Temple and Schur bounds for Cr₃Cu₂ as a ring of 5 with second-neighbour bonds

Sites 1, 3, 5 are Cr³⁺ (s = 3/2); sites 2, 4 are Cu²⁺ (s = 1/2). H = Σ J Sᵢ·Sⱼ over 10 bonds (model values, cm⁻¹):
J = 22 on 1–2
J = 20 on 1–4, 2–4, 2–5, 4–5
J = 16 on 1–5
J = −10 on 2–3, 3–4
J = 8 on 1–3, 3–5
Bound E(S), the lowest energy of total spin S, and find the ground state's spin.

Bounds are rounded outwards (lower ones down, upper ones up), and the squared elements w and the terms of Schur's sum are rounded up. Errors and differences come from the printed numbers.

With S(…) summing spins, H is H₀ = 16 S₁·S₅ + 20 S(1,5)·S₄ + 20 S(1,4,5)·S₂ + 8 S(1,2,4,5)·S₃ plus V = 2 S₁·S₂ − 18 S₂·S₃ − 18 S₃·S₄. If S(1,5), S(1,4,5) and S(1,2,4,5) have spins a, b and c, H₀ has Kambe's levels ε = −2 a(a+1) + 6 c(c+1) + 4 S(S+1) − 90. Piece by piece,
  2 S₁·S₂ ≥ −2×(1/2)×(3/2 + 1) = −2.5
  −18 S₂·S₃ ≥ −18×(1/2)×(3/2) = −13.5
  −18 S₃·S₄ ≥ −18×(3/2)×(1/2) = −13.5
So V ≥ −2.5 − 13.5 − 13.5 = −29.5.

By Weyl, a sector's nth level is at least its nth ε − 29.5; ρ is this bound for n = 2. Its first Kambe state has ⟨H⟩ = η ≥ E, where each bond of V adds J × projection factors × the dot product of the groups it joins. V's squared elements w to other states follow from 6j symbols, and only nonzero ones are listed. Temple gives E ≥ η − Σw/(ρ − η) if η < ρ. The Schur complement gives E ≥ L if L < ρ and Σ w/(ε − 29.5 − L) ≤ η − L.

S = 1/2, 8 multiplets: (a, b, c) = (2, 3/2, 1) at ε = −87, (1, 1/2, 1) at −79, (1, 3/2, 1) at −79, (0, 1/2, 1) at −75, …
  η = −87 + 2×(3/5)×(−5/4) − 18×(−1/4)×(−5/2) − 18×(−1/4)×(−5/2) = −111, and ρ = −108.5.
  To (1, 1/2, 1) at −79: w = 2²×2/3 < 2.667
  To (1, 3/2, 1) at −79: w = 2²×1/12 < 0.3334
  To (2, 3/2, 2) at −63: w = (−5×18 − 18)²×3/320 = 109.35
  To (2, 5/2, 2) at −63: w = 18²×9/40 = 72.9
  Temple: E ≥ −111 − 185.2504/2.5 ≥ −185.11, worse than Weyl's −116.5.
  Schur: L = −118.36 works, as 2.667/9.86 + 0.3334/9.86 + 109.35/25.86 + 72.9/25.86 ≤ 0.271 + 0.034 + 4.229 + 2.82 = 7.354 ≤ 7.36. Weyl's −116.5 is better.

S = 3/2, 13 multiplets: (a, b, c) = (1, 1/2, 0) at ε = −79, (0, 1/2, 0) at −75, (2, 3/2, 1) at −75, (1, 1/2, 1) at −67, …
  η = −79 + 2×(2/3)×(−3/4) + 0 + 0 = −80, and ρ = −104.5.
  To (0, 1/2, 0) at −75: w = 2²×15/16 = 3.75
  To (1, 1/2, 1) at −67: w = (−3×18 − 18)²×5/48 = 540
  To (1, 3/2, 1) at −67: w = 18²×5/6 = 270
  Temple fails, as η ≥ ρ.
  Schur: L = −117.99 works, as 3.75/13.49 + 540/21.49 + 270/21.49 ≤ 0.278 + 25.128 + 12.564 = 37.97 ≤ 37.99. Weyl's −108.5 is better.

S = 5/2, 12 multiplets: (a, b, c) = (2, 3/2, 1) at ε = −55, (1, 1/2, 1) at −47, (1, 3/2, 1) at −47, (0, 1/2, 1) at −43, …
  η = −55 + 2×(3/5)×(−5/4) − 18×(−1/4)×(3/2) − 18×(−1/4)×(3/2) = −43, and ρ = −76.5.
  To (1, 1/2, 1) at −47: w = 2²×2/3 < 2.667
  To (1, 3/2, 1) at −47: w = 2²×1/12 < 0.3334
  To (2, 3/2, 2) at −31: w = (−5×18 − 18)²×63/1600 = 459.27
  To (2, 5/2, 2) at −31: w = 18²×189/200 = 306.18
  Temple fails, as η ≥ ρ.
  Schur: L = −81.01 works, as 2.667/4.51 + 0.3334/4.51 + 459.27/20.51 + 306.18/20.51 ≤ 0.592 + 0.074 + 22.393 + 14.929 = 37.988 ≤ 38.01.

Diagonalization certifies −113.9311 ≤ E(1/2) ≤ −113.9310. Errors from that upper end, relative to η − E ≈ −111 + 113.931 = 2.931, with Schur and Ritz keeping the lowest Kambe states exactly:
  Weyl: ≥ −116.5 (88%)
  Temple: ≥ −185.11 (2428%)
  1 state: ≥ −118.36 (151%), ≤ −111 (100%)
  3 states: ≥ −118.17 (145%), ≤ −111.07 (97.6%)
  5 states: ≥ −118.18 (145%), ≤ −111.07 (97.6%)
  7 states: ≥ −113.9363 (0.18%), ≤ −113.9289 (0.072%)
Schur's bound holds at every size, but need not rise with it.
Second-order perturbation theory, −111 − 2.667/8 − 0.3334/8 − 109.35/24 − 72.9/24 ≈ −118.97, is too low by 172% of η − E.

For other spins Weyl gives E(7/2) ≥ −44.5 from (3, 5/2, 2), E(9/2) ≥ 27.5 from (3, 5/2, 3), E(11/2) ≥ 119.5 from (3, 7/2, 4). So S = 1/2 is lowest, by between −108.5 + 113.931 = 5.431 and −80 + 113.9311 = 33.9311 cm⁻¹.